BHe⁶⁺ at a bond length of 2, 3dπ state: a lower bound for an excited state, by cutting at its nodes

An electron moves around two fixed nuclei on the z axis: A, of charge 5, at z = −1, and B, of charge 2, at z = 1. The boron nucleus is A, not B. The electron's distances are a from A and b from B. In atomic units, without the constant Coulomb energy between A and B,
  H = −∇²/2 + V, with V = −5/a − 2/b.
Use the prolate spheroidal coordinates λ = (a + b)/2 and μ = (a − b)/2, and let p = λ² − μ², so that λ ≥ 1, −1 ≤ μ ≤ 1 and V = 3μ/p − 7λ/p. The eigenfunctions with angular momentum 1 about the axis can be taken to be (x + iy) times a function of λ times a function of μ. E is the energy of the one with no nodes in λ and one node in μ, named here by its united-atom limit. Numerically, E ≈ −2.55552 (computed). The task is to prove E ≥ −2.557 without a basis set.

With the factor x + iy taken out, 2p(H + 2.557) acts as the sum of
  L = −(λ² − 1)∂²/∂λ² − 4λ∂/∂λ + 5.114λ² − 14λ and
  M = −(1 − μ²)∂²/∂μ² + 4μ∂/∂μ + 6μ − 5.114μ².
Let F be L's eigenvalue with no nodes, and G be M's with one node. If −2.557 is replaced by a higher energy, F + G falls, because p > 0, and it vanishes at E. So the claim is that F + G ≥ 0. Numerically F ≈ −2.52375 and G ≈ 2.53101, so the two lower bounds can afford to lose 0.00726 between them.

To bound an eigenvalue with n nodes, cut the range at any n points. Vanishing there is n conditions, so by the min–max principle the eigenvalue is at least the lowest of the pieces' own lowest eigenvalues, for functions that vanish at the cuts. Nothing is lost if the cuts are at the true nodes. By Barta's inequality, a piece's lowest eigenvalue is at least the infimum of w = Lφ/φ, or Mφ/φ, for any smooth φ that is positive inside it. Take φ to be exp(−S) times a factor that vanishes at the cuts, with separate coefficients in S on each piece. Each round works on one variable, and first tries moving its cuts, if any are free to move. If there are none, or that wins back too little of the loss, it adds a term instead. The terms to try are drawn at random from a short list, with some constants sized from the computed mean of λ. They are judged by the total over the pieces, since moving the cuts can share out a gain. Optimized values are only computed. The losses come from the printed numbers, as does the final percentage, which is rounded up.

λ needs no cut.
On λ ≥ 1, with φ = exp(−αλ),
  w = −α²(λ² − 1) + (4α − 14)λ + 5.114λ².
The best choice is α ≈ 1.76, for which inf w ≈ −2.91.

First cut μ at the node of the united atom's spherical harmonic, μ = 0.
On −1 ≤ μ ≤ 0, with φ = −μ exp(−αμ),
  w = 2α(1 − μ²)/μ + 4 − α²(1 − μ²) + (6 − 4α)μ − 5.114μ².
The best choice is α ≈ 0.000, for which inf w ≈ −7.1.
On 0 ≤ μ ≤ 1, with φ = μ exp(−αμ),
  w = 2α(1 − μ²)/μ + 4 − α²(1 − μ²) + (6 − 4α)μ − 5.114μ².
The best choice is α ≈ 0.015, for which inf w ≈ 4.8.

Round 1. The bounds lose 0.39 on F and 9.6 on G, so work on G. The lowest piece is −1 ≤ μ ≤ 0. A piece's level rises as it shrinks, so adjust the cut numerically, towards equal bounds. Rounded, the new cut is at μ = −0.41, and inf w on the pieces is −0.39 and −0.22.

Round 2. The bounds lose 0.39 on F and 2.9 on G, so work on G. An attempt to move the cut gains little. The piece whose bound is furthest below its own computed level is −0.41 ≤ μ ≤ 1, where the best S is about 0.986μ, for which w is 3.4, 3.8, 3.5, 2.4 and 0.6 at μ = −0.3, 0, 0.3, 0.6 and 0.9. Try another term in S:
  term | inf w on each piece
  μ⁶ | 0.74, 1.63
  μ⁴ | 0.88, 2.23
  ln(2 − μ) | 1.05, 2.88
  μ³ | 0.95, 2.02
  ln(1 + μ²) | 0.88, 2.38
Keep ln(2 − μ), which has the highest total, so that S = αμ + β ln(2 − μ).

Round 3. The bounds lose 0.39 on F and 1.5 on G, so work on G. The lowest piece is −1 ≤ μ ≤ −0.41. A piece's level rises as it shrinks, so adjust the cut numerically, towards equal bounds. Rounded, the new cut is at μ = −0.48, and inf w on the pieces is 2.413 and 2.389.

Round 4. The bounds lose 0.39 on F and 0.14 on G, so work on F. The best S is about 1.76λ, for which w is −2.12, −2.81, −2.24, 11.51 and 89.62 at λ = 1.1, 1.5, 2.3, 4.4 and 8.5. Try another term in S:
  term | inf w
  ln(λ) | −2.580
  1/(3 + λ) | −2.568
  ln(1 + λ) | −2.573
  1/(1 + λ) | −2.562
Keep 1/(1 + λ), so that S = αλ + β/(1 + λ).

Round 5. The bounds lose 0.038 on F and 0.14 on G, so work on G. An attempt to move the cut gains little. The piece whose bound is furthest below its own computed level is −0.48 ≤ μ ≤ 1, where the best S is about 2.216μ + 2.4 ln(2 − μ), for which w is 2.67, 2.64, 2.45, 2.43 and 3.38 at μ = −0.4, −0.1, 0.3, 0.6 and 0.9. Try another term in S:
  term | inf w on each piece
  1/(2 + μ) | 2.413, 2.510
  1/(2 − μ) | 2.413, 2.544
  μ³ | 2.413, 2.501
  μ⁴ | 2.413, 2.495
Keep 1/(2 − μ), which has the highest total, so that S = αμ + β ln(2 − μ) + γ/(2 − μ).

Round 6. The bounds lose 0.038 on F and 0.12 on G, so work on G. The lowest piece is −1 ≤ μ ≤ −0.48. A piece's level rises as it shrinks, so adjust the cut numerically, towards equal bounds. Rounded, the new cut is at μ = −0.4845, and inf w on the pieces is 2.5148 and 2.5137.

Round 7. The bounds lose 0.038 on F and 0.017 on G, so work on F. The best S is about 2.0361λ + 1.82/(1 + λ), for which w is −2.540, −2.539, −2.503, 1.048 and 29.772 at λ = 1.1, 1.5, 2.3, 4.4 and 8.5. Try another term in S:
  term | inf w
  1/(3 + λ) | −2.52479
  λ² | not tried, as it would send w to −∞ for large λ
  1/λ | −2.53175
  ln(1 + λ) | −2.52418
  ln(3 + λ) | −2.53121
Keep ln(1 + λ), so that S = αλ + β/(1 + λ) + γ ln(1 + λ).

Round 8. The bounds lose 0.00043 on F and 0.017 on G, so work on G. An attempt to move the cut gains little. The piece whose bound is furthest below its own computed level is −0.4845 ≤ μ ≤ 1, where the best S is about 2.7286μ + 4.422 ln(2 − μ) + 1.96/(2 − μ), for which w is 2.521, 2.530, 2.515, 2.539 and 2.610 at μ = −0.4, −0.1, 0.3, 0.6 and 0.9. Try another term in S:
  term | inf w on each piece
  μ³ | 2.5149, 2.5251
  μ² | 2.5149, 2.5279
  ln(2 + μ) | 2.5149, 2.5249
  μ⁴ | 2.5149, 2.5143
  ln(1 + μ²) | 2.5148, 2.5294
Keep ln(1 + μ²), which has the highest total, so that S = αμ + β ln(2 − μ) + γ/(2 − μ) + δ ln(1 + μ²).

Round 9. The bounds lose 0.00043 on F and 0.016 on G, so work on G. The lowest piece is −1 ≤ μ ≤ −0.4845. A piece's level rises as it shrinks, so adjust the cut numerically, towards equal bounds. Rounded, the new cut is at μ = −0.485, and inf w on the pieces is 2.5263 and 2.5261.

The bounds are now about −2.52418 and 2.52615, whose sum is safely positive. So it is enough to prove F ≥ −2.525 and G ≥ 2.525. On each piece, try subsets of the terms, and keep the fewest that leave room for rounding. Round their coefficients one at a time, optimizing the rest again. With these rounded coefficients, each piece's inequality is one for a polynomial on an interval, and is proved by Bernstein subdivision:
  λ ≥ 1: φ = exp(−S) with S = 2.2488λ + 0.63/(1 + λ) − ln(1 + λ) gives w ≥ −2.525
  −1 ≤ μ ≤ −0.485: φ = (−0.485 − μ) exp(−S) with S = 2.445μ + 2.93 ln(2 − μ) gives w ≥ 2.525
  −0.485 ≤ μ ≤ 1: φ = (0.485 + μ) exp(−S) with S = 2.3953μ + 3.447 ln(2 − μ) + 1.365/(2 − μ) − 0.05 ln(1 + μ²) gives w ≥ 2.525
Hence F + G ≥ 0, and E ≥ −2.557, which is within 0.058% of the computed E.